Ising model on the spinel cation lattice, with J₁, J₂, J₃, W and h

The infinite spinel cation lattice has sites (1,1,−3), (3,−1,−1) of type A and (0,0,0), (2,2,0), (2,0,2), (0,2,2) of type B, repeated with periods (4,4,0), (4,0,4) and (0,4,4), with metric R² = x² + y² + z². Each site has a spin σ = ±1, and H = Σ J σᵢσⱼ + Σ W σᵢσⱼσₖ − Σ h σᵢ, counting each pair once, with couplings labelled by symmetry class. W acts on every image of the equilateral triangle (0,0,0), (2,2,0), (2,0,2) (4/3 per site).

class | R² | example | pairs per site
1 | 8 | (0,0,0) to (2,2,0), B–B | 2
2 | 11 | (−3,1,1) to (0,0,0), A–B | 4
3 | 12 | (−1,3,−1) to (−3,1,1), A–A | 2/3

Bound the ground-state energy per site, E₀, for (J₁, J₂, J₃, W, h) = (5, 1, −4, −2, 2), (4, 1, 1, −2, 4) and (5, −2, 2, −2, 1).

With spatial averages M = ⟨σ⟩, C = ⟨σᵢσⱼ⟩ and T = ⟨σᵢσⱼσₖ⟩, the energy per site is E = 2J₁C₁ + 4J₂C₂ + (2/3)J₃C₃ + (4/3)WT − (1/3)hM_A − (2/3)hM_B. An inequality that holds in every state of a small cluster can be averaged over all the cluster's symmetry images. That makes it a linear constraint on these moments in any configuration, periodic or not. Below, a, b, c, … are the values on a cluster's sites, in order, and brackets give the classes of their pairs. Each step adds a constraint that the last optimum violates, and minimizes E again. The steps were picked from a wider search, with the final certificate known.

For (5, 1, −4, −2, 2), E = −(2/3)M_A − (4/3)M_B + 10C₁ + 4C₂ − (8/3)C₃ − (8/3)T. Term by term, E ≥ −64/3 at the moments (M_A, M_B, C₁, C₂, C₃, T) = (1, 1, −1, −1, 1, 1).
On the pair a (0,0,0), b (−3,1,1) [types BA; in class 2], L₁ = ⟨(1−a)(1−b)⟩ = 1 − M_A − M_B + C₂ ≥ 0. It was −2 at the last optimum; now linear programming gives E ≥ −20 at (−1, 1, −1, −1, 1, 1).
On (0,0,0), (2,2,0) [types BB; in class 1], L₂ = ⟨(1−a)(1−b)⟩ = 1 − 2M_B + C₁ ≥ 0. It was −2; now E ≥ −58/3 at (0, 0, −1, −1, 1, 1).
On the equilateral triangle a (0,0,0), b (2,2,0), c (2,0,2) [types BBB; all pairs in class 1], ⟨(a+b+c)²⟩ = 3 + 6C₁ ≥ 1, as the sum is odd, so L₃ = 1 + 3C₁ ≥ 0. It was −2; now E ≥ −116/9 at (−1/3, 1/3, −1/3, −1, 1, 1).
On (0,0,0), (−3,1,1), (0,2,2) [types BAB; ac in class 1; ab, bc in 2], (a+b+c)² ≥ 1 gives L₄ = 1 + C₁ + 2C₂ ≥ 0. It was −4/3; now E ≥ −32/3 at (1/3, 1/3, −1/3, −1/3, 1, 1).
On (0,0,0), (2,2,0), (2,0,2) [types BBB; all pairs in class 1; abc in T], L₅ = ⟨(1−a)(1−b)(1−c)⟩ = 1 − 3M_B + 3C₁ − T ≥ 0. It was −2; now E ≥ −92/9 at (1, −1/3, −1/3, −1/3, 1, 1).
On the regular tetrahedron a (0,0,0), b (2,2,0), c (2,0,2), d (0,2,2) [types BBBB; all pairs in class 1], ⟨(a+b+c+d+1)²⟩ = 5 + 8M_B + 12C₁ ≥ 1, so L₆ = 1 + 2M_B + 3C₁ ≥ 0. It was −2/3; now E ≥ −46/5 at (4/5, −1/5, −1/5, −2/5, 1, 1).
On the regular tetrahedron a (0,0,0), b (2,2,0), c (2,0,2), d (0,2,2) [types BBBB], add these lines, whose means follow the arrows:
  −(a + b + c + d) → −4M_B
  2(ab + ac + ad + bc + bd + cd) → 12C₁
  −3(abc + abd + acd + bcd) → −12T
Over 2⁴ states the least sum is −4, so L₇ = 1 − M_B + 3C₁ − 3T ≥ 0. It was −12/5; now E ≥ −70/9 at (2/3, 0, −1/3, −1/3, 1, 0).
On the tetrahedron a (3,−1,−1), b (0,0,0), c (2,2,0), d (2,0,2) [types ABBB], add:
  −2a → −2M_A
  −(b + c + d) → −3M_B
  bc + bd + cd → 3C₁
  2(ab + ac + ad) → 6C₂
  bcd → T
Over 2⁴ states the least sum is −3, so L₈ = 3 − 2M_A − 3M_B + 3C₁ + 6C₂ + T ≥ 0. It was −4/3; now E ≥ −22/3 at (0, 0, −1/3, −1/3, 1, 0).
On a (−1,3,−1), b (0,0,0), c (2,2,0), d (−3,1,1), e (2,0,2), f (0,2,2) [types ABBABB], add:
  −(b + c + e + f) → −4M_B
  2(bc + be + bf + ce + cf + ef) → 12C₁
  4ac + 2(ab + af) → 8C₂
  −4ad → −4C₃
  2de − 2cd → 0, in a further class 5, with R² = 27
  −(bce + bcf + bef + cef) → −4T
Over 2⁶ states the least sum is −8, so L₉ = 2 − M_B + 3C₁ + 2C₂ − C₃ − T ≥ 0. It was −2/3; now E ≥ −20/3 at (1, 0, −1/3, 0, 1, 0).
The certificate is E + 20/3 = (1/3)L₅ + (10/9)L₆ + (5/9)L₇ + (1/3)L₈ + L₉ + (5/3)(1 − C₃), in which no term is negative. From above, a search of periodic cells suggests σ = −1 only where y ≡ 2 mod 4 (6-site cell). Per cell 8 of 12, 12 of 24 and 0 of 4 pairs are antiparallel, which matches the optimum, so E₀ = −20/3.
Relative to the ordering energy (a uniformly random configuration’s energy minus this one’s), 20/3, the gap went 220%, 200%, 190%, 93%, 60%, 53%, 38%, 17%, 10%, 0, and dropping one constraint reopens it to 13% (L₆), 4.0% (L₇) or 10% (L₉). Dropping just L₅ or L₈ costs nothing. For general couplings the multipliers are (2J₁ − 6J₂ + 2W + h)/6 on L₅, (4J₁ − 6J₂ + 2W)/9 on L₆, (3h − 2J₁ − 6J₂ − 10W)/18 on L₇, h/6 on L₈, (4J₂ − h)/2 on L₉ and (3h − 12J₂ − 4J₃)/6 on (1 − C₃). Varying h alone, the proof holds for 0 ≤ h ≤ 4.

For (4, 1, 1, −2, 4), E = −(4/3)M_A − (8/3)M_B + 8C₁ + 4C₂ + (2/3)C₃ − (8/3)T. With L₁ to L₉, E ≥ −14/3 at (1, 0, −1/3, 0, −1, 0).
On (−1,3,−1), (−3,1,1) [types AA; in class 3], L₁₀ = ⟨(1−a)(1−b)⟩ = 1 − 2M_A + C₃ ≥ 0. It was −2, but (0, 0, −1/3, −1/3, −1, 0) still reaches −14/3.
On a (3,−1,−1), b (0,0,0), c (2,2,0), d (1,−3,1), e (−3,1,1), f (2,0,2), g (0,2,2), k (−1,−1,3) [types ABBAABBA], add:
  −2(d + e + k) → −6M_A
  −c − 3(b + f + g) → −10M_B
  4(bf + bg + fg) + 3(bc + cf + cg) → 21C₁
  4gk + 2(ab + ac + af + bk + fk) + bd + be + df + eg → 18C₂
  2(dk + ek) → 4C₃
  dg + ef − (cd + ce) → 0, in class 5
  2de − 2ak → 0, in a further class 6, with R² = 32
  −2(bcf + bcg + bfg + cfg) → −8T
Over 2⁸ states the least sum is −13, so L₁₁ = 13 − 6M_A − 10M_B + 21C₁ + 18C₂ + 4C₃ − 8T ≥ 0. It was −4; now E ≥ −4 at (1/2, 0, −1/3, −1/6, 0, 0).
The certificate is E + 4 = (5/12)L₅ + (5/9)L₆ + (13/36)L₇ + (1/6)L₈ + (1/6)L₁₁. Take σ = −1 only at (1,1,−3), (−2,0,−2), (−2,−2,0), (1,5,1), (2,0,2), (0,2,2), (4,0,4), (−2,2,4), (0,−2,6), (0,0,8), with periods (8,0,0), (0,8,0), (4,4,8) (24-site cell). Per cell 32 of 48, 56 of 96 and 8 of 16 pairs are antiparallel, which matches the optimum, so E₀ = −4.
Relative to the ordering energy, 4, the gap went 17%, 17%, 0, and dropping one constraint reopens it to 12% (L₇), 3.3% (L₈) or 17% (L₁₁). Dropping just L₅ or L₆ costs nothing. The simpler choice of σ = −1 only where y ≡ 2 mod 4 (6-site cell) has moments (1, 0, −1/3, 0, 1, 0), so the certificate's nonzero term is L₁₁ = 4, and it lies (1/6)·4 = 2/3 above the lower bound.

For (5, −2, 2, −2, 1), E = −(1/3)M_A − (2/3)M_B + 10C₁ − 8C₂ + (4/3)C₃ − (8/3)T. With L₁ to L₁₁, E ≥ −38/3 at (0, 0, −1/3, 1, −1, 0).
On the sites of L₉, add:
  −(b + c + e + f) → −4M_B
  2(bc + bf + cf) + be + ce + ef → 9C₁
  −(bd + df) − 2(ab + ac + af) → −8C₂
  2ad → 2C₃
  de − cd → 0, in class 5
  −(bce + bcf + bef + cef) → −4T
Over 2⁶ states the least sum is −5, so L₁₂ = 5 − 4M_B + 9C₁ − 8C₂ + 2C₃ − 4T ≥ 0. It was −8; now E ≥ −23/3 at (1, 0, −1/3, 1, 1, −1).
On a (2,−2,−4), b (4,0,−4), c (5,−3,−3), d (1,1,−3), e (2,−4,−2), f (0,−2,−2), g (6,0,−2), k (4,2,−2), l (3,−1,−1), m (4,−4,0), o (6,−2,0), p (0,0,0), r (2,2,0), s (1,−3,1), t (5,1,1), u (4,−2,2), v (2,0,2) [types BBAABBBBABBBBAABB], add:
  3(ae + af + bg + bk + ef + gk + mo + mu + ou + pr + pv + rv) + 2(ab + em + fp + go + kr + uv) → 48C₁
  −2(ac + ad + bc + bd + ce + cg + cm + co + df + dk + dp + dr + es + fs + gt + kt + ms + ot + ps + rt + su + sv + tu + tv) − 4(al + bl + el + fl + gl + kl + lm + lo + lp + lr + lu + lv) → −96C₂
  4(cl + dl + ls + lt) → 16C₃
Over 2¹⁷ states the least sum is −40, so L₁₃ = 5 + 6C₁ − 12C₂ + 2C₃ ≥ 0. It was −7; now E ≥ −17/3 at (1, 0, −1/3, 5/12, 1, 0).
On a cluster of 17 sites, optimized weights (not listed), checked on all 2¹⁷ states, give L₁₄ = 53 − 8M_A + 9M_B + 63C₁ − 126C₂ + 20C₃ − 3T ≥ 0. It was −17/2; now E ≥ −257/48 at (1/16, 0, −1/3, 1/4, 0, 0).
The certificate is E + 257/48 = (55/96)L₅ + (3/4)L₆ + (55/96)L₇ + (1/16)L₁₂ + (3/16)L₁₃ + (1/24)L₁₄. Take σ = −1 only at (2,0,−6), (3,3,−5), (1,1,−3), (0,−2,−2), (4,2,−2), (2,4,−2), (3,−1,−1), (−1,3,−1), (7,3,−1), (0,−8,0), (2,−6,0), (6,−2,0), (−8,0,0), (0,0,0), (8,0,0), (6,6,0), (0,8,0), (1,−3,1), (1,13,1), (4,−2,2), (2,0,2), (−2,4,2), (−1,−1,3), (−5,3,3), (0,−2,6), (2,0,10), (0,2,10), with periods (4,4,8), (−4,8,4), (8,8,−8) (54-site cell). Per cell 72 of 108, 84 of 216 and 18 of 36 pairs are antiparallel, and the moments are (0, 0, −1/3, 2/9, 0, 0), so −257/48 ≤ E₀ ≤ −46/9. The gap, (1/16)·(2/9) + (3/16)·(1/3) + (1/24)·4 = 35/144, comes from L₁₂ = 2/9, L₁₃ = 1/3 and L₁₄ = 4. The search did not close it.
Relative to the ordering energy, 46/9, the gap went 148%, 50%, 11%, 4.8%, and dropping one constraint widens it to 4.9% (L₅), 15% (L₇), 5.3% (L₁₂), 7.5% (L₁₃) or 11% (L₁₄). Dropping just L₆ costs nothing. The simpler choice of σ = −1 only at (2,0,−6), (0,2,−6), (1,1,−3), (0,−2,−2), (−2,0,−2), (6,0,−2), (3,−1,−1), (−6,2,0), (2,2,0), (−4,4,0), (0,8,0), (1,−3,1), (−3,1,1), (5,1,1), (4,−2,2), (2,0,2), (3,3,3), (−4,0,4), (−2,2,4), (6,2,4), (0,4,4), (1,1,5), (−3,5,5), (0,−2,6), with periods (4,4,8), (4,4,−8), (8,−8,0) (48-site cell) has moments (0, 0, −1/3, 1/6, −1/4, 0), so the certificate's nonzero terms are L₁₂ = 1/6, L₁₃ = 1/2 and L₁₄ = 6, and it lies (1/16)·(1/6) + (3/16)·(1/2) + (1/24)·6 = 17/48 above the lower bound.

The searches whose results were kept took 5 s.